The saturation field of the ionic Hubbard model on the simple cubic lattice

Spin-½ electrons move on an infinite three-dimensional lattice with sites A and B in each cell. Each cell's bonds, with the far end's cell offset in brackets, are A–B, B–A(1,0,0), B–A(0,1,0), B–A(0,0,1), B–A(0,1,1), A–B(1,−1,−1). Each site has six bonds.

  H = −Σ_bonds t T_ij + Σ_sites [U d_i + ε n_i],

with T_ij = Σ_σ (c†_iσ c_jσ + h.c.), n_i = n_i↑ + n_i↓ and d_i = n_i↑ n_i↓. Here t = 1 and U = 4; ε = −0.5 on A; ε = 0.5 on B. There is n = 1 electron per site. A field adds −ω times the total Sᶻ. What is the least ω = ω_c at which the state with all spins up is a ground state?

Bounds are rounded outwards (lower ones down, upper ones up), and Lanczos's values of Δ up. Percentages come from the printed bounds.

A lower bound on ω_c. The polarized state cannot hop, and is an eigenstate of H with energy 0 per site. If one flipped spin changes H by Δ, a dilute gas of them wins for ω < −Δ. Apply S⁻_A − S⁻_B, summed over the cells R with phase exp(ik·R) at k = (0, 0, 0). Lanczos's recursion from this state has the diagonal elements 0, 4, 4, 4, 4 and squared couplings 24, 37, 1360/37, 1341/37. Two vectors give Δ = 2 − √(4 + 24) ≤ −3.2915, and further ones −4.9633, −5.9493 and −6.5467.
A larger basis has every configuration, up to translation, that H reaches in a few steps from a flip within one site. With 126 of them, the lowest Δ is about −5.983 at k = (0, 0, 0), −5.302 at (0, 0, π/2), −3.420 at (0, 0, π), −5.134 at (0, π/2, −π/2), −3.819 at (0, π, π), −4.587 at (2π/3, 2π/3, 2π/3) and −2.962 at (π, π/2, −π/2). At k = (0, 0, 0) the proved bounds are:
steps | configurations | ω_c is at least
1 | 14 | 3.3342
2 | 50 | 4.9633
3 | 126 | 5.9833
4 | 258 | 6.5986
6 | 754 | 7.2346
The flip can also fall apart. A hole at k = (0, 0, 0) changes H by at most −6.0207, and a distant down electron at k = (0, 0, 0) by at most −2.0207, so ω_c ≥ 8.0414, which is better.

An upper bound. Spread the terms of one cell of H − ωSᶻ − μ Σ n_i over equivalent places in a cluster operator h. The whole is then a positive sum of symmetric copies of h, so if all spins up is lowest in each, it is an exact ground state. The table has the least ω for which this was proved, with each type of term's total shared equally and with the shares optimized. Sites are named by position, so B100 is site B of cell (1,0,0).
row | sites | bonds | equal weights | optimized | excess over 8.0414 | seconds
(a) | A000 B000 | 1 | 10.196 | 10.196 | 27% | <0.1
(b) | A000 B000 A001 | 2 | 9.577 | 9.577 | 19% | <0.1
(c) | A011 B011 B100 A111 | 4 | 9.270 | 9.270 | 15% | <0.1
(d) | A000 B000 A001 A100 | 3 | 9.242 | 9.242 | 15% | 0.1
(e) | A011 B011 A012 B100 A111 | 5 | 9.697 | 9.046 | 12% | 0.2
(f) | A000 B000 A001 A010 A011 | 4 | 9.027 | 9.027 | 12% | 0.1
(g) | A011 B011 A012 B100 B101 A111 | 7 | 9.426 | 8.914 | 11% | 0.6
(h) | A000 B000 A001 A010 A011 A100 | 5 | 8.878 | 8.878 | 10% | 0.5
(i) | A011 B011 A012 B100 A101 B101 A111 | 9 | 9.085 | 8.806 | 9.5% | 2
(j) | A011 A100 B100 A101 A110 A111 A200 | 6 | 8.768 | 8.768 | 9.0% | 2

Row (a), with sites numbered from 1 as listed, has bonds 12. At ω = 10.2 and μ = 0.931, take
  h = −6 T_12 + 4 d_1 + 4 d_2 − 1.431 n_1 − 0.431 n_2 − 10.2 Sᶻ_1 − 10.2 Sᶻ_2.
All spins up has −12.062. With Sᶻ lower by ½, 1, 3/2, … the lowest levels exceed that by about 0.01, 0.005, 10.21, 20.40. So ω_c ≤ 10.2. The table's 10.196 has a separate certificate, not shown, with less rounded coefficients.

Row (b) has bonds 12 23. At ω = 9.58 and μ = 2.768, take
  h = −6(T_12 + T_23)/2 + 4(d_1 + d_3)/2 + 4 d_2 − 3.268(n_1 + n_3)/2 − 2.268 n_2 − 9.58(Sᶻ_1 + Sᶻ_3)/2 − 9.58 Sᶻ_2.
All spins up has −15.116. The levels exceed that by about 0.0008, 0.002, 2.17, 4.51, 12.34, 19.16. So ω_c ≤ 9.58. The table's 9.577 has a separate certificate.

Row (g) has bonds 12 14 23 26 35 46 56. At ω = 8.92 and μ = 2, take
  h = −1.83(T_12 + T_23)/2 − 0.477(T_14 + T_35)/2 − 1.862 T_26 − 1.831(T_46 + T_56)/2 + 1.195(d_1 + d_3)/2 + 2.805 d_6 + 2.805 d_2 + 1.195(d_4 + d_5)/2 − 0.785(n_1 + n_3)/2 − 1.715 n_6 − 1.09 n_2 − 0.41(n_4 + n_5)/2 − 3.423(Sᶻ_1 + Sᶻ_3)/2 − 5.497 Sᶻ_6 − 5.496 Sᶻ_2 − 3.424(Sᶻ_4 + Sᶻ_5)/2.
All spins up has −12.92. The levels exceed that by about 0.13, 0.002, 0.79, 1.35, 2.21, 2.84, 3.90, 4.77, 7.22, 8.99, 14.05, 17.84. So ω_c ≤ 8.92. The table's 8.914 has a separate certificate.

Row (h) has bonds 12 23 24 25 26. At ω = 8.88 and μ = 2.418, take
  h = −6(T_12 + T_23 + T_24 + T_25 + T_26)/5 + 4(d_1 + d_3 + d_4 + d_5 + d_6)/5 + 4 d_2 − 2.918(n_1 + n_3 + n_4 + n_5 + n_6)/5 − 1.918 n_2 − 8.88(Sᶻ_1 + Sᶻ_3 + Sᶻ_4 + Sᶻ_5 + Sᶻ_6)/5 − 8.88 Sᶻ_2.
All spins up has −13.716. The levels exceed that by about 0.0004, 0.0009, 0.93, 1.66, 2.60, 3.34, 4.30, 5.02, 6.02, 6.72, 13.43, 17.76. So ω_c ≤ 8.88. The table's 8.878 has a separate certificate.

Result: 8.0414 ≤ ω_c ≤ 8.768. So no larger complex can lie more than 0.7266 per flip below the best of the trial states. The upper bound comes from row (j), by a separate certificate that is not shown.